Two qubits with ZZ coupling, and two modes with transverse and longitudinal coupling

With Pauli matrices X, Y, Z and untruncated oscillators a and b, in units of a's quantum,
H = Z₁ + Z₂ + 0.25Z₁Z₂ + a†a + 0.5b†b + 0.6X₂(a + a†) + 0.5(Z₁ + Z₂)(b + b†).
Bound the ground energy E from below, by sums of squares and by constraints on the ground state's moments.

Bounds are rounded outwards (lower ones down, upper ones up). Gaps and percentages come from the printed numbers, unless stated otherwise.

H is real and commutes with Z₁ and Z₂(−1)^(a†a). A Ritz state with up to 20 quanta gives E ≤ −3.80986847, which is S ≈ 2.06 below the uncoupled level at −1.750. Dropping the squares A†A with A = 0.6X₂ + a and 0.5A†A with A = Z₁ + Z₂ + b leaves −1.36 + Z₁ + Z₂ − 0.75Z₁Z₂, so E ≥ −4.1100, a gap of 0.15 S.

Any other squares A†A may be dropped too, if what remains acts on the qubits alone. Letting A combine a, a†, b, b† and qubit operators of the same symmetry gives −3.8385, closing 90% of that gap. Further terms in A, the best pair first, with the runners-up in brackets:
iY₂a and iY₂a†: −3.8160, 98% closed (in their place, the pair with iZ₁Y₂b would reach about −3.8160 and that with iZ₁Y₂a −3.8160).
Z₁Z₂b and Z₁Z₂b†: −3.8110, 99.6% closed (in their place, the pair with Z₂b would reach about −3.8110 and that with X₂a −3.8137).
X₂a and X₂a†: −3.809933, 99.98% closed (in their place, the pair with Z₁X₂a would reach about −3.809933 and that with Z₁b −3.810908).

Pruned and rounded, such a certificate is H = R + Σ Qᵢⱼvᵢ†vⱼ, with Q positive semidefinite and given by its lower triangle:
v = (1, Z₁, Z₂, Z₁Z₂, b, b†, iY₂a, iY₂a†),
Q = [0.448; 0.001, 0.91; 0.306, 0.248, 1.156; −0.152, 0.165, 0.054, 0.364; −0.013, 0.507, 0.462, 0, 0.494; 0.013, −0.007, 0.038, 0, 0, 0.006; 0.093, −0.014, 0.426, 0.073, 0.003, 0.068, 0.95; 0.093, −0.014, 0.174, −0.073, 0.068, 0.003, 0, 0.05].
Expanding reproduces H's terms with oscillators, for example:
X₂a: 0.426 + 0.174 = 0.6
Z₁b: 0.507 − 0.007 = 0.5
Z₂b: 0.462 + 0.038 = 0.5
a†a: 0.95 + 0.05 = 1
b†b: 0.494 + 0.006 = 0.5
b: −0.013 + 0.013 = 0
iY₂a: 0.093 − 0.093 = 0
Z₁X₂a: 0.073 − 0.073 = 0
iZ₁Y₂a: −0.014 + 0.014 = 0
iY₂ab: −0.068 + 0.068 = 0
What remains is R = −2.934 + 0.89Z₁ + 0.058Z₂ + 0.058Z₁Z₂, whose lowest eigenvalue gives E ≥ −3.824. This short version closes 95% of the first gap.

Allowing every A that is linear in the oscillators is the same as minimizing ⟨H⟩ over moments of degree 2 with all ⟨A†A⟩ ≥ 0, and gives −3.809933. An eigenstate also has ⟨[H, O]⟩ = 0, which that optimum violates. Of the most violated cases, these four gain most, with shares from unrounded bounds:
[H, X₂a] = −0.6 − X₂a + 2iY₂a + 0.5iZ₁Y₂a + i(Y₂ab + Y₂b†a) has the mean 0.0010. Imposed alone, it closes under 1% of what is left.
[H, Z₁X₂a] = −0.6Z₁ + 0.5iY₂a − Z₁X₂a + 2iZ₁Y₂a + i(Z₁Y₂ab + Z₁Y₂b†a) has the mean −0.0010. Imposed alone, it closes under 1% of what is left.
[H, Z₂b] = −0.5 − 0.5Z₁Z₂ − 0.5Z₂b − 1.2i(Y₂ab + Y₂a†b) has the mean −2.6e-4. Imposed alone, it closes under 1% of what is left.
[H, Z₁Z₂b] = −0.5(Z₁ + Z₂) − 0.5Z₁Z₂b − 1.2i(Z₁Y₂ab + Z₁Y₂a†b) has the mean 2.6e-4. Imposed alone, it closes under 1% of what is left.
A ground state has ⟨O†[H, O]⟩ ≥ 0 as well, since O cannot lower its energy. The cases that limit the fourth moments are
O = a²: ⟨1.2X₂a†²a + 2a†²a²⟩ ≤ 0.
O = ab: ⟨0.5(Z₁a†b†a + Z₂a†b†a) + 0.6X₂a†b†b + 1.5a†b†ab⟩ ≤ 0.
O = b²: ⟨Z₁b†²b + Z₂b†²b + b†²b²⟩ ≤ 0.

In the table O runs over the products whose commutator fits the degree, and ⟨Oᵢ†[H, Oⱼ]⟩ is a positive matrix. A row keeps the bound from a subset of its constraints if that came out higher.
constraints | moments | lower bound | gap/S | time
degree 2: squares | 35 | −3.809933 | 3.1e-5 | 20 ms
and [H, O] | 35 | −3.809904 | 1.7e-5 | 20 ms
and O†[H, O] | 35 | −3.809904 | 1.7e-5 | 40 ms
degree 4: squares alone | 151 | −3.809933 | 3.1e-5 | 0.1 s
and O†[H, O] for O = a², ab, b² | 151 | −3.8098701 | 7.9e-7 | 0.1 s
and [H, O] | 151 | −3.80986942 | 4.6e-7 | 0.1 s
and O†[H, O] | 151 | −3.80986942* | 4.6e-7 | 0.3 s
*Proved, but the solver was too inaccurate to tell whether these constraints give more.
Squares of degree 4 alone gain nothing, as their quartic terms cannot cancel. The solver's residuals are bounded with the ground state's ‖aᵏψ‖ ≤ 0.6ᵏ and ‖bᵏψ‖ ≤ 2ᵏ, which follow from taking those powers for O. Maximizing ⟨H⟩ under the last row's constraints gives E ≤ −3.8098665 with no trial state.

With ⟨H⟩ held below the Ritz bound, the sixth row encloses these moments of the equal mixture of ground states:
moment | first row's optimum (uncertified) | proved
⟨Z₁⟩ | −1.000 | [−1.0000, −0.9999]
⟨Z₂⟩ | −0.980 | [−0.9797, −0.9796]
⟨Z₁Z₂⟩ | 0.980 | [0.9796, 0.9797]
⟨X₂a⟩ | −0.106 | [−0.1057, −0.1056]
⟨Z₁b⟩ | −1.980 | [−1.9797, −1.9796]
⟨Z₂b⟩ | −1.942 | [−1.9426, −1.9425]
⟨a²⟩ | 0.064 | [0.0633, 0.0634]
⟨a†a⟩ | 0.014 | [0.0141, 0.0142]
⟨b†b⟩ | 3.919 | [3.9193, 3.9194]